Size consistency of a 2-RDM bound: one O–O σ bond and one lone pair of methyl hydroperoxide with its C–O2–O3–H7 dihedral at 90°, far from a copy

A. Methyl hydroperoxide (CH₄O₂, SMILES COO, with its heavy atoms numbered from the left), turned about its O2–O3 bond so that the dihedral C–O2–O3–H7 is 90° (from 180°). Bond lengths in Å: O2–O3 1.43. We keep 4 electrons in 3 localized RHF/cc-pVDZ orbitals, and freeze the other 22. Filled in the mean field: 1 = σ(O2–O3), 2 = p(O3). Empty: 3 = σ*(O2–O3).

B is a copy of A, with orbitals 4, 5 and 6.

H = Σ h_pq E_pq + ½ Σ (pq|rs)(E_pq E_rs − δ_qr E_ps), where E_pq = a_p†a_q + b_p†b_q, and a and b annihilate up and down electrons. Our bounds are for this finite model, defined by these rounded integrals, with h_pq = h_qp, (pq|rs) = (qp|rs) = (rs|pq) and all others zero. All energies are in millihartree.
h11 = −2704, h22 = −2427, h33 = −1940, h44 = −2704, h55 = −2427, h66 = −1940, h12 = −1, h13 = 329, h23 = 6, h45 = −1, h46 = 329, h56 = 6
(11|11) = 744, (11|22) = 569, (11|33) = 702, (22|22) = 783, (22|33) = 572, (33|33) = 714, (44|44) = 744, (44|55) = 569, (44|66) = 702, (55|55) = 783, (55|66) = 572, (66|66) = 714
(12|12) = 29, (13|13) = 223, (23|23) = 27, (45|45) = 29, (46|46) = 223, (56|56) = 27
(11|13) = 1, (11|23) = −1, (22|12) = 2, (22|13) = −178, (22|23) = −4, (33|12) = 2, (33|13) = 10, (33|23) = −2, (44|46) = 1, (44|56) = −1, (55|45) = 2, (55|46) = −178, (55|56) = −4, (66|45) = 2, (66|46) = 10, (66|56) = −2
(12|13) = −1, (12|23) = −26, (13|23) = 2, (45|46) = −1, (45|56) = −26, (46|56) = 2

A and B are so far apart that they don't interact, but we treat them as one system, with one electron removed, so N = 7. Does the error of a lower bound add over the two, and how cheaply can we bound the energy E of the lowest doublet to within 1.5, using no density matrix that covers a whole molecule? The variational 2-RDM (two-electron reduced density matrix) lower bound, or bootstrap, is a semidefinite program. Its unknowns are the one- and two-body moments (expectation values), and it minimizes ⟨H⟩ under conditions that the true state meets. The moments that it finds, the minimizer, need not be those of any state. They can be taken real, and averaged over spin rotations, the changes of orbitals' signs that leave H unchanged and a common phase of A's orbitals. For an open shell, averaging over rotations makes the program smaller but the bound weaker. We start with the sum rules ⟨N⟩ = 7, ⟨E_pq N⟩ = 7⟨E_pq⟩ and ⟨S²⟩ = ¾, and with ⟨O†O⟩ ≥ 0 for every O that removes two electrons (the P condition), adds two (Q) or moves one (G). At each step we try further conditions, going on to larger ones, up to a limit, if none gains much. We shortlist them by their results, and from that list keep the cheapest that meets the target, or else the cheapest that gains at least two thirds as much as the best.

For orbital 1, say, α1 = a1†a1, β1 = b1†b1, α1′ = 1 − α1, n1 = E11, m1 = 2 − n1, q1 = n1 − 1, S1 is its spin, and z1, s1 and d1 project on zero, single and double occupation. A configuration lists the number of electrons in each orbital. The upper bound comes from a trial state, here an equal mixture of the two degenerate lowest doublet eigenvectors, at −12605.19. Its main configurations, with their weights rounded down, are 220210 46.3%, 210220 46.3%, 111220 2.0%, 220111 2.0%, 022210 0.95%, 210022 0.95%. Numbers are computed in floating point unless they are called proved. Proved bounds are rounded outwards. Unproved energies and gains can be off by 1 in their last digit, as we round them so that they add up. Working uses the printed numbers, an expectation value given without working uses the unrounded moments, and a 0 may be a small number rounded.

The best way to share the electrons is A with 3 electrons and spin ½, at −6055.54, and B with 4 electrons and spin 0, at −6549.65, or the reverse. On each alone, P, Q and G leave gaps of 0.57 and 0.00, which add up to 0.57. H has no terms that link A and B, so equally good minimizers can differ in the moments that do, and a difference or violation there may cost no energy.

Step 1. P, Q and G give −12669.88, which leaves a gap of 64.69. We show a few of the moments, rounded, in units of 10⁻³. We mostly pick ones that differ a lot from the trial state's, or that a test below depends on.
moment | meaning | trial state | minimizer
n3 | electrons in σ*(O2–O3) of A | 53 | 113
m1n3 | holes in σ(O2–O3) of A times electrons in σ*(O2–O3) of A | 84 | 119
m1q5 | holes in σ(O2–O3) of A times excess electrons in p(O3) of B | 32 | −24
n3q5 | electrons in σ*(O2–O3) of A times excess electrons in p(O3) of B | 32 | 113
q2n3 | excess electrons in p(O3) of A times electrons in σ*(O2–O3) of A | 20 | −54
S2·S5 | spin correlation of p(O3) of A and p(O3) of B | 0 | −44
E31² | a pair from σ(O2–O3) of A to σ*(O2–O3) of A | −246 | −281
Against the trial state, the minimizer changes the terms of H that move no electrons by −54.8. Among the others, it saves most on moving a pair from σ(O2–O3) of A to σ*(O2–O3) of A (−7.7), then a pair from σ(O2–O3) of B to σ*(O2–O3) of B (−7.7).

From the trial state to the minimizer, A's mean number of electrons goes 3.5000 → 3.5000, its variance 0.2500 → 0.0639 and its squared spin 0.3750 → 0.4504. A's energy changes by −32.343, and B's by −32.343.

At each step we separately build a bound on each molecule's own energy, and may reserve a numbered test for one of them, even if other kinds of test promise more. To find the other numbered tests, we scan thousands of simple inequalities at the minimizer, and pick a few that it breaks, favouring short ones with a large estimated gain. For contrast, we sometimes add one that it meets.

Erdahl's T2 condition is ⟨O†O + OO†⟩ ≥ 0 for any sum O of products of a creator followed by two annihilators. The three-body terms cancel.
(1) This tests the spins and occupations of σ(O2–O3) of A, σ*(O2–O3) of A and p(O3) of B with the T2 operators u = b5†a1b3 and v = b5†b1a3, writing (u,v) for ⟨u†v + vu†⟩.
(u,u) = ⟨α1β3β5′ + α1′β3′β5⟩ = ⟨¼ m1 + ¼ n3 − ¼ m1n3 + ¼ m1q5 − ¼ n3q5 − ⅓ S1·S3 + ⅓ S1·S5 − ⅓ S3·S5⟩ = ¼(66) + ¼(113) − ¼(119) + ¼(−24) − ¼(113) − ⅓(−6) + ⅓(−1) − ⅓(0) ≈ −17.6, which is already impossible
(v,v) = ⟨β1α3β5′ + β1′α3′β5⟩ = ⟨¼ m1 + ¼ n3 − ¼ m1n3 + ¼ m1q5 − ¼ n3q5 − ⅓ S1·S3 − ⅓ S1·S5 + ⅓ S3·S5⟩ = ¼(66) + ¼(113) − ¼(119) + ¼(−24) − ¼(113) − ⅓(−6) − ⅓(−1) + ⅓(0) ≈ −16.9, which is already impossible
(u,v) = ⟨−a1†b3†b1a3⟩ = ⟨⅔ S1·S3⟩ = ⅔(−6) = −4
For O = u + v, (O,O) = −17.6 + (−16.9) + 2(−4) = −42.5, which is impossible. The trial state gives 1.2.

(2) X = q2 + n3 − m1, the electrons in molecule A less 3, takes integer values, so X² ≥ X.
⟨X⟩ = ⟨q2 + n3 − m1⟩ = 453 + 113 − 66 = 500
⟨X²⟩ = ⟨1 + m1 + n3 + 2 z1 − s2 + 2 d3 − 2 m1q2 − 2 m1n3 + 2 q2n3⟩ = 1000 + 66 + 113 + 2(28) − 545 + 2(35) − 2(50) − 2(119) + 2(−54) = 314
⟨½X(X − 1)⟩ = ½(314) − ½(500) = −93, which is impossible. The trial state gives 0.

(3) Let F be the part of H on molecule A.
Diagonalizing it for each number of electrons and spin that can occur there, and rounding down to eighths, shows that F is at least: (0, 0) 0, (1, ½) −2826.25, (2, 0) −4858.125, (2, 1) −4629.875, (3, ½) −6055.625, (3, 3/2) −5507, (4, 0) −6549.75, (4, 1) −6230.125, (5, ½) −6159.25, (6, 0) −5087.
With X = n1 + n2 + n3 − 4, it follows that F ≥ L = −6549.75 − 494 X. This is a subsystem constraint.
As plain numbers, the minimizer has ⟨F⟩ = −6334.94 and ⟨X⟩ = −0.5, so ⟨F − L⟩ = −6334.94 + 6549.75 + 494(−0.5) = −32.19, which is impossible. The trial state gives 0.16.

T1 is like T2, but for products of three annihilators. Braces limit O to some orbitals. Three sets in braces give the orbitals for each of O's three factors. Doublet or quartet limits O to that spin. We can ask that a few orbitals have a positive reduced density matrix, with only the electron numbers and spins that the other orbitals can complete. Its higher moments are new unknowns, shared with any other condition on those orbitals.
A condition's cost is its number of Lagrange multipliers: one for an equation or inequality, and r(r + 1)/2 for each spin block with r rows, which makes 2034 for P, Q and G. Its least eigenvalue is that of its matrix at the current minimizer, in the moments' units, with a row for each distinct product of operators. Its gain is the rise in the bound when we add it and solve again. A density matrix has a row for each allowed state. Higher moments are chosen to make the least eigenvalue as large as possible, even where kept conditions share them.
We usually include T1 or T2 on one whole molecule, drawn at random. To search for good orbitals for another condition, we estimate the gains of many choices, solve with up to three of the most promising, and list the best. Other candidates may just take the orbitals of a numbered test. In all we solve with 15 conditions, and list 10.
condition | cost | least eigenvalue | gain
(2) alone | 1 | – | 58.55
(3) alone | 1 | – | 30.74
(2) for every choice of orbitals | 20 | – | 58.55
quartet T2 on {1,3,5} | 45 | −22 | 5.63
doublet T1 on {2,5}{2,6}{3,5} | 78 | −26 | 13.62
density matrix of {1,3,5} | 104 | −1.8 | 11.57
quartet T1 | 210 | −11 | 7.81
T1 on {2,3,5,6} | 220 | −26 | 13.64
T1 on {3,5}{2,4,5}{2,4,6} | 370 | −26 | 24.14
T2 on {4,5,6} | 423 | −6.8 | 1.55
We keep (2) alone, and the gap falls to 6.14.

Step 2. The unit is now 10⁻⁴.
moment | meaning | trial state | minimizer
d3 | σ*(O2–O3) of A doubly occupied | 162 | 207
m1n3 | holes in σ(O2–O3) of A times electrons in σ*(O2–O3) of A | 845 | 955
m1n6 | holes in σ(O2–O3) of A times electrons in σ*(O2–O3) of B | 26 | 372
n3n6 | electrons in σ*(O2–O3) of A times electrons in σ*(O2–O3) of B | 27 | 409
E31 | an electron from σ(O2–O3) of A to σ*(O2–O3) of A | −1183 | −1153

A's mean number of electrons goes 3.5000 → 3.5000, its variance 0.2500 → 0.2500 and its squared spin 0.3750 → 0.3591. A's energy changes by −3.07, and B's by −3.07.

(4) W = S1·S3 − S2·S3 vanishes unless σ*(O2–O3) of A has an unpaired electron. If only orbital 1 has one too, W ≥ −¾, and if only 2 has, W ≥ −¼. If both have, W is 0 in the quartet and ±½√3 in the doublets. So, rounding down, W ≥ −⅞ s3.
⟨⅞ s3 + S1·S3 − S2·S3⟩ = ⅞(162) + (−133) − 59 ≈ −50, which is impossible. The trial state gives 2.1.

(5) Let T = S3 + S4 + S5, the spin of σ*(O2–O3) of A, σ(O2–O3) of B and p(O3) of B, and X = s5 − s3 − s4. If just 5 is singly occupied, X = 1 and a spin is left over, so T² ≥ ¾. Otherwise X ≤ 0. So T² ≥ ¾X.
⟨T² − ¾X⟩ = ⟨(3/2) s3 + (3/2) s4 + 2 S3·S4 + 2 S3·S5 + 2 S4·S5⟩ = (3/2)(162) + (3/2)(199) + 2(−61) + 2(7) + 2(−130) = 173.5, so it holds. The trial state gives 514.

(6) An odd number of electrons in p(O3) of A and p(O3) of B leaves a net spin. With Y = 2 m1 − q2 − 2 n3 − q5 + 1 and T = S2 + S5, Y + 2Tz is odd, so its square is at least 1, and averaging over rotations gives 3Y² + 4T² ≥ 3.
⟨Y²⟩ = ⟨3 + 8 m1 − 2 q2 − 2 q5 + 8 z1 − s2 + 8 d3 − s5 − 4 m1q2 − 8 m1n3 − 4 m1q5 + 4 q2n3 + 2 q2q5 + 4 n3q5⟩ = 1
⟨T²⟩ = ⟨¾ s2 + ¾ s5 + 2 S2·S5⟩ = 7457
⟨3Y² + 4T² − 3⟩ = 3(1) + 4(7457) − 30000 = −169, which is impossible. The trial state gives 53. Mixing in 169/222 ≈ 76% of the trial state would repair it, so alone it can close at most that much of the gap.

We solve with 16 conditions, and list 9.
condition | cost | least eigenvalue | gain
(6) alone | 1 | – | 0.34
(2) for every choice of orbitals | 20 | – | 0.00
doublet T1 on {1,2,3} | 36 | −31 | 0.70
quartet T1 on {1,2,3,4,5} | 55 | −27 | 0.21
(4) for every choice of orbitals | 120 | – | 0.77
T1 on {1,2,3,5} | 220 | −63 | 1.18
quartet T2 on {2,4,5,6} | 300 | −50 | 1.05
T1 on {1,4}{3,6}{1,2,4,5} | 355 | −57 | 1.68
T2 on {4,5,6} | 423 | −53 | 1.47
The last addition has cut the gain of (2) for every choice of orbitals from 58.55 to 0.00. We keep T1 on {1,2,3,5}, and the gap falls to 4.96.

Step 3.
moment | meaning | trial state | minimizer
d6 | σ*(O2–O3) of B doubly occupied | 162 | 208
q5 | excess electrons in p(O3) of B | 4995 | 4485
m4n6 | holes in σ(O2–O3) of B times electrons in σ*(O2–O3) of B | 845 | 974
S2·S4 | spin correlation of p(O3) of A and σ(O2–O3) of B | 0 | 93
E64 | an electron from σ(O2–O3) of B to σ*(O2–O3) of B | −1183 | −1274

A's mean number of electrons goes 3.5000 → 3.5509, its variance 0.2500 → 0.2474 and its squared spin 0.3750 → 0.3368. A's energy changes by −26.663, and B's by +21.707.

(7) An orbital that is empty or doubly occupied acts as a spin ½ (Anderson's pseudospin), which adding a pair flips. W = ¼[(n4 − 1)(n5 − 1) + (E45² + E54²)] is a product of the pseudospins of σ(O2–O3) of B and p(O3) of B. It is ¼ or −¾ if neither is singly occupied, and otherwise 0. So W ≤ ¼(1 − s5).
⟨¼(1 − s5) − W⟩ = ⟨¼ − ¼ q5 − ¼ s5 + ¼ m4q5 − ½ E54²⟩ = 2500 − ¼(4485) − ¼(5470) + ¼(233) − ½(111) = 14, so it holds. The trial state gives 37.

(8) An odd number of electrons in molecule B leaves a net spin. With Y = m4 − q5 − n6 and T = S4 + S5 + S6, Y + 2Tz is odd, so 3Y² + 4T² ≥ 3.
⟨Y²⟩ = ⟨1 + m4 + n6 + 2 z4 − s5 + 2 d6 − 2 m4q5 − 2 m4n6 + 2 q5n6⟩ = 10000 + 585 + 590 + 2(179) − 5470 + 2(208) − 2(233) − 2(974) + 2(213) = 4491
⟨T²⟩ = ⟨¾ s4 + ¾ s5 + ¾ s6 + 2 S4·S5 + 2 S4·S6 + 2 S5·S6⟩ = ¾(226) + ¾(5470) + ¾(175) + 2(−145) + 2(−147) + 2(64) ≈ 3947
⟨3Y² + 4T² − 3⟩ = 3(4491) + 4(3947) − 30000 = −739, which is impossible. The trial state gives 0.

(9) W = 5 S4·S6 − 3 S5·S6 vanishes unless σ*(O2–O3) of B has an unpaired electron. If only orbital 4 has one too, W ≥ −15/4, and if only 5 has, W ≥ −¾. If both have, W is ½ in the quartet and −4 or 3 in the doublets. So W ≥ −4 s6.
⟨4 s6 + 5 S4·S6 − 3 S5·S6⟩ = 4(175) + 5(−147) − 3(64) = −227, which is impossible. The trial state gives 10.

We solve with 19 conditions, and list 10.
condition | cost | least eigenvalue | gain
(9) alone | 1 | – | 0.50
(8) for every choice of orbitals | 20 | – | 0.37
(7) for every choice of orbitals | 30 | – | 0.00
doublet T1 on {4,5,6} | 36 | −35 | 1.17
T1 on {4,5,6} | 37 | −35 | 1.76
quartet T1 on {1,3,4,5,6} | 55 | −31 | 0.37
(9) for every choice of orbitals | 120 | – | 0.58
quartet T2 on {2,4,5,6} | 300 | −55 | 1.50
T1 on {1,4}{3,6}{1,2,4,5} | 355 | −58 | 1.12
T2 on {4,5,6} | 423 | −55 | 2.05
The last addition has raised the gain of quartet T2 on {2,4,5,6} from 1.05 to 1.50. We keep T1 on {4,5,6}, and the gap falls to 3.20.

Step 4.
moment | meaning | trial state | minimizer
z4 | σ(O2–O3) of B empty | 160 | 173
n3m4 | electrons in σ*(O2–O3) of A times holes in σ(O2–O3) of B | 26 | 334
n3n6 | electrons in σ*(O2–O3) of A times electrons in σ*(O2–O3) of B | 27 | 326
E31² | a pair from σ(O2–O3) of A to σ*(O2–O3) of A | −2459 | −2561
E54E65 | electrons from σ(O2–O3) of B to p(O3) of B and from p(O3) of B to σ*(O2–O3) of B | 941 | 1072
Against the trial state, the minimizer changes the terms of H that move no electrons by +6.0. Among the others, it saves most on moving a pair from σ(O2–O3) of A to σ*(O2–O3) of A (−2.3), then a pair from σ(O2–O3) of B to σ*(O2–O3) of B (−2.3), then an electron from σ(O2–O3) of B to σ*(O2–O3) of B (−2.3).

A's mean number of electrons goes 3.5000 → 3.5000, its variance 0.2500 → 0.2500 and its squared spin 0.3750 → 0.3750. A's energy changes by −1.60, and B's by −1.60.

(10) This tests the amplitude for moving an electron from σ(O2–O3) of B to σ*(O2–O3) of B with the T2 operators u = b4†a4a6 and v = b5†a4a5.
(u,u) = ⟨α4β4′α6 + α4′β4α6′⟩ = ⟨½ m4 − z4 + ⅔ S4·S6⟩ = ½(554) − 173 + ⅔(−142) ≈ 9.3
(v,v) = ⟨α4α5β5′ + α4′α5′β5⟩ = ⟨½ s5 + ⅔ S4·S5⟩ = ½(5019) + ⅔(−59) ≈ 2470
(u,v) = ⟨−a6†b5†b4a5⟩ = ⟨−⅙ E64 − ⅙ E64q5 − ⅓ E54E65⟩ = −⅙(−1185) − ⅙(59) − ⅓(1072) ≈ −170
For O = 16u + v, (O,O) = 256(9.3) + 2470 + 32(−170) ≈ −589, which is impossible. The trial state gives 1148. So alone it can close at most 589/1737 ≈ 34% of the gap.

T2′ extends T2 by letting each of its two squares add its own single annihilators, on any of the same orbitals, to O.
We solve with 19 conditions, and list 9.
condition | cost | least eigenvalue | gain
(10) alone | 1 | – | 0.08
T2 on {4,5}†{4}{5,6} | 46 | −2.9 | 0.09
quartet T1 on {1,3,4,5,6} | 55 | −2.5 | 0.00
T1 on {2,3,4,6} | 220 | −2.3 | 0.00
T2′ on {4,5}†{4,6}{4,5,6} | 274 | −11 | 0.56
quartet T2 on {1,2,3,5} | 300 | −6.2 | 0.27
T2 on {1,2,3} | 423 | −8.1 | 0.34
T2′ on {1,2,3} | 606 | −18 | 0.88
T1 on {1,2,3,4,6} | 875 | −2.5 | 0.00
We keep T2′ on {1,2,3}, and the gap falls to 2.32.

Step 5.
moment | meaning | trial state | minimizer
q5 | excess electrons in p(O3) of B | 4995 | 2547
s5 | p(O3) of B singly occupied | 5000 | 7451
S4·S5 | spin correlation of σ(O2–O3) of B and p(O3) of B | −53 | −87
S4·S6 | spin correlation of σ(O2–O3) of B and σ*(O2–O3) of B | −140 | −214
E64 | an electron from σ(O2–O3) of B to σ*(O2–O3) of B | −1183 | −1798

A's mean number of electrons goes 3.5000 → 3.7425, its variance 0.2500 → 0.1912 and its squared spin 0.3750 → 0.1933. A's energy changes by −120.18, and B's by +117.86.

(11) The spin of σ*(O2–O3) of A can't pair fully with σ(O2–O3) of A and σ*(O2–O3) of B at once. They have spin j ≤ 1, and its product with a spin ½ is at least −(j + 1)/2. So S3·(S1 + S6) ≥ −s3.
⟨s3 + S1·S3 + S3·S6⟩ = 107 + (−71) + 0 = 36, so it holds. The trial state gives 66.

(12) This tests the spins and occupations of molecule B with the T2 operators u = b4†a4a5 and v = b6†a5a6.
(u,u) = ⟨α4β4′α5 + α4′β4α5′⟩ = ⟨½ m4 − z4 + ⅔ S4·S5⟩ = ½(619) − 156 + ⅔(−87) = 95.5
(v,v) = ⟨α5α6β6′ + α5′α6′β6⟩ = ⟨½ n6 − d6 + ⅔ S5·S6⟩ = ½(647) − 169 + ⅔(60) = 194.5
(u,v) = ⟨a4†b6†b4a6⟩ = ⟨−⅔ S4·S6⟩ = −⅔(−214) ≈ 143
For O = 5u − 4v, (O,O) = 25(95.5) + 16(194.5) − 40(143) = −220.5, which is impossible. The trial state gives 20.5.

(13) Let F be the part of H on molecule B.
Diagonalizing it for each number of electrons and spin that can occur there shows that F is at least: (0, 0) 0, (1, ½) −2826.25, (2, 0) −4858.125, (2, 1) −4629.875, (3, ½) −6055.625, (3, 3/2) −5507, (4, 0) −6549.75, (4, 1) −6230.125, (5, ½) −6159.25, (6, 0) −5087.
With X = n4 + n5 + n6 − 3 and T = S4 + S5 + S6, it follows that F ≥ L = −6109 − 833 X + 391 X² + 69 T².
As plain numbers, the minimizer has ⟨F⟩ = −6184.74, ⟨X⟩ = 0.2575, ⟨X²⟩ = 0.2575 and ⟨T²⟩ = 0.5569, so ⟨F − L⟩ = −6184.74 + 6109 + 833(0.2575) − 391(0.2575) − 69(0.5569) ≈ −0.35, which is impossible. The trial state gives 1.53. So alone it can close at most 0.35/1.88 ≈ 19% of the gap.

We solve with 15 conditions, and list 9.
condition | cost | least eigenvalue | gain
(13) alone | 1 | – | 0.26
(12) with any coefficients | 3 | −6.1 | 0.15
density matrix of {1,3,6} | 104 | −0.85 | 0.00
quartet T1 | 210 | −6.4 | 0.00
T1 on {1,3,4,6} | 220 | −6.4 | 0.00
T2′ on {4,5}†{4,6}{4,5,6} | 274 | −17 | 0.81
quartet T2 on {2,4,5,6} | 300 | −7.4 | 0.26
doublet T1 on {1,2,3,4,6} | 820 | −6.1 | 0.00
T1 on {1,3,4,5,6} | 875 | −6.4 | 0.00
The last addition has raised the gain of T2′ on {4,5}†{4,6}{4,5,6} from 0.56 to 0.81. We keep T2′ on {4,5}†{4,6}{4,5,6}, and the gap falls to 1.51.

Step 6.
moment | meaning | trial state | minimizer
q2 | excess electrons in p(O3) of A | 4995 | 5477
q5 | excess electrons in p(O3) of B | 4995 | 4528
s2 | p(O3) of A singly occupied | 5000 | 4519
E64 | an electron from σ(O2–O3) of B to σ*(O2–O3) of B | −1183 | −1301
E31² | a pair from σ(O2–O3) of A to σ*(O2–O3) of A | −2459 | −2525

A's mean number of electrons goes 3.5000 → 3.5481, its variance 0.2500 → 0.2477 and its squared spin 0.3750 → 0.3392. A's energy changes by −24.27, and B's by +22.76.

We solve with 9 conditions, and list 5.
condition | cost | least eigenvalue | gain
(13) alone | 1 | – | 0.00
quartet T1 | 210 | 0 | 0.00
quartet T2 on {1,2,3,4} | 300 | 0.45 | 0.00
T2 on {4,5,6} | 423 | −4.0 | 0.08
T1 on {1,2,3,4,5} | 875 | 0.38 | 0.00
We keep T2 on {4,5,6}, and the gap falls to 1.43.

In place of our additions, the density matrices of {1,2,3} and {4,5,6} would treat each molecule exactly, cost 208 and leave 0.00. Since H conserves A's number of electrons, we could also fix it with further sum rules, and take the least of the bounds for all possible numbers. For those nearest the trial state's, P, Q and G alone then give −11017.24 for 2, −12606.04 for 3, −12606.04 for 4 and −11017.24 for 5.

Our six additions cost 1561, and meet the target. Leaving out each addition in turn would lose 20.45, 0.00, 0.16, 1.14, 0.44 and 0.08. So T1 on {1,2,3,5}, the costliest that the target can spare, could now be dropped, which would save 220 and leave a gap of 1.43. For comparison, P, Q and G would leave 22.93 with all of T1 at a cost of 2695, or 53.01 with all of T2′ at a cost of 30201.

For the member of the multiplet with Sz = S, which S₊ annihilates, instead of the average over rotations, P, Q and G alone would cost 5772 and leave an energy gap of 52.59.

For the conditions that we kept, the Lagrange multipliers write H as a constant plus terms with nonnegative expectation values (a sum-of-squares certificate, too long to print). Rounding them and the trial state, checking in exact arithmetic and rounding the result outwards proves −12606.63 ≤ E ≤ −12605.18.
Evaluating the certificate in the trial state shows where the remaining gap is, rounded so as to add up: 0.11 in Q, 0.78 in G, 0.08 in T1 on {4,5,6}, 0.14 in T2′ on {1,2,3}, 0.16 in T2′ on {4,5}†{4,6}{4,5,6} and 0.16 in T2 on {4,5,6}. The other conditions have under 0.01 each.